Energy bounds for the spin-½ Heisenberg chain with bonds from the substitution A → AB, B → BBA

An infinite chain has spins Sₙ of length ½ (ħ = 1). A bond of type A adds −Sₙ·Sₙ₊₁ to H, and one of type B adds Sₙ·Sₙ₊₁. The letters are those of the infinite word that A → AB, B → BBA generates. Bound the ground-state energy per site, e.

Bounds are rounded outwards (lower ones down, upper ones up). Gaps come from the printed bounds.

The word begins ABBBABBABBAABBBABBAABBBA. The letter counts transform by [[1, 1], [1, 2]], with leading eigenvalue (3 + √5)/2, so A and B have frequencies (3 − √5)/2 and (−1 + √5)/2. Counting longer words in the substituted ones gives theirs likewise. Share each term equally among the windows of three spins that hold it. H is the sum of the windows' operators, so e is at least the mean of their lowest levels.

bonds | frequency | operator | lowest level
AA | (5 − 2√5)/5 | −0.5 S₁·S₂ − 0.5 S₂·S₃ | −0.25
AB | (5 − √5)/10 | −0.5 S₁·S₂ + 0.5 S₂·S₃ | −√3/4 ≈ −0.4330
BA | (5 − √5)/10 | 0.5 S₁·S₂ − 0.5 S₂·S₃ | −√3/4 ≈ −0.4330
BB | (−5 + 3√5)/5 | 0.5 S₁·S₂ + 0.5 S₂·S₃ | −0.5

So e ≥ −0.4366.

On four spins equal shares give −0.4278. Shares may depend on the word, if they still add up along the chain. These optimized and rounded ones do better:

bonds | frequency | operator | lowest level
AAB | (5 − 2√5)/5 | −0.2 S₁·S₂ − 0.3 S₂·S₃ | −0.125
ABA | (25 − 11√5)/10 | −0.5 S₁·S₂ + S₂·S₃ − 0.5 S₃·S₄ | −√3/2 ≈ −0.8660
ABB | −2 + √5 | −0.5 S₁·S₂ + 0.6 S₂·S₃ + 0.4 S₃·S₄ | −0.5989
BAA | (5 − 2√5)/5 | −0.3 S₂·S₃ − 0.2 S₃·S₄ | −0.125
BAB | (−5 + 3√5)/10 | 0 | 0
BBA | −2 + √5 | 0.4 S₁·S₂ + 0.6 S₂·S₃ − 0.5 S₃·S₄ | −0.5989
BBB | (5 − 2√5)/5 | 0.4 S₁·S₂ + 0.2 S₂·S₃ + 0.4 S₃·S₄ | −(5 + 2√13)/20 ≈ −0.6106

So e ≥ −0.4086.

On five spins equal shares give −0.4139. These optimized and rounded ones do better:

bonds | frequency | operator | lowest level
AABA | (25 − 11√5)/10 | −0.1 S₁·S₂ − 0.6 S₂·S₃ + 0.55 S₃·S₄ − 0.25 S₄·S₅ | −0.5518
AABB | (−15 + 7√5)/10 | −0.1 S₁·S₂ − 0.6 S₂·S₃ + 0.15 S₃·S₄ + 0.1 S₄·S₅ | −0.2837
ABAB | (25 − 11√5)/10 | −0.4 S₁·S₂ + 0.45 S₂·S₃ − 0.3 S₃·S₄ + 0.05 S₄·S₅ | −0.4531
ABBA | (−15 + 7√5)/5 | −0.4 S₁·S₂ + 0.75 S₂·S₃ + 0.7 S₃·S₄ − 0.45 S₄·S₅ | −0.8855
ABBB | (5 − 2√5)/5 | −0.4 S₁·S₂ + 0.7 S₂·S₃ + 0.4 S₃·S₄ + 0.15 S₄·S₅ | −0.7217
BAAB | (5 − 2√5)/5 | 0 | 0
BABB | (−5 + 3√5)/10 | −0.05 S₂·S₃ + 0.1 S₃·S₄ + 0.1 S₄·S₅ | −0.1094
BBAA | (5 − 2√5)/5 | 0.1 S₁·S₂ + 0.2 S₂·S₃ − 0.45 S₃·S₄ | −0.2485
BBAB | (−15 + 7√5)/5 | 0.1 S₁·S₂ + 0.2 S₂·S₃ − 0.1 S₃·S₄ + 0.05 S₄·S₅ | −0.2068
BBBA | (5 − 2√5)/5 | 0.15 S₁·S₂ + 0.4 S₂·S₃ + 0.65 S₃·S₄ − 0.45 S₄·S₅ | −0.6986

So e ≥ −0.3965.

From above, cut the chain into blocks in symmetrized ground states, so that cut bonds average to zero. For example, open blocks have ground energies −0.250 for A, −0.750 for B, −1.105 for AAB, −1.073 for ABA, −1.202 for ABB, −1.573 for BAB and −1.616 for BBB. Optimized cuts give e ≤ −0.308 for blocks of up to 2 spins, −0.350 for 4, −0.359 for 6, −0.366 for 8, −0.369 for 10, −0.372 for 12 and −0.373 for 14. With up to six, the main blocks are BBAAB (24% of the spins), BBABB (21%) and ABBB (18%). After 7 substitutions A and B become blocks of 610 and 987 spins that tile the chain with the frequencies of A and B. On them, matrix-product states of bond dimension 16 have energies of at most −233.21 and −378.10, so the mean energy over the mean length gives e ≤ −0.3828.

In the optimized lower bounds below, each window may pass to the next any operator on their common spins, which can beat the shares printed above. A gap is the distance to −0.3828, as a fraction of |e| ≈ 0.3828.

spins | words | equal shares | gap | optimized | gap | time
3 | 4 | −0.4366 | 14% | −0.4366 | 14% | 0.07 s
4 | 7 | −0.4278 | 12% | −0.404 | 5.5% | 0.2 s
5 | 10 | −0.4139 | 8.1% | −0.3925 | 2.5% | 0.4 s
6 | 14 | −0.410 | 7.1% | −0.3885 | 1.5% | 0.9 s
7 | 17 | −0.405 | 5.8% | −0.3855 | 0.71% | 2 s
8 | 20 | −0.402 | 5.0% | −0.3847 | 0.50% | 12 s

Hence −0.3847 ≤ e ≤ −0.3828. The lower bound comes from the optimized windows of eight spins in this table, by a separate certificate that is not printed.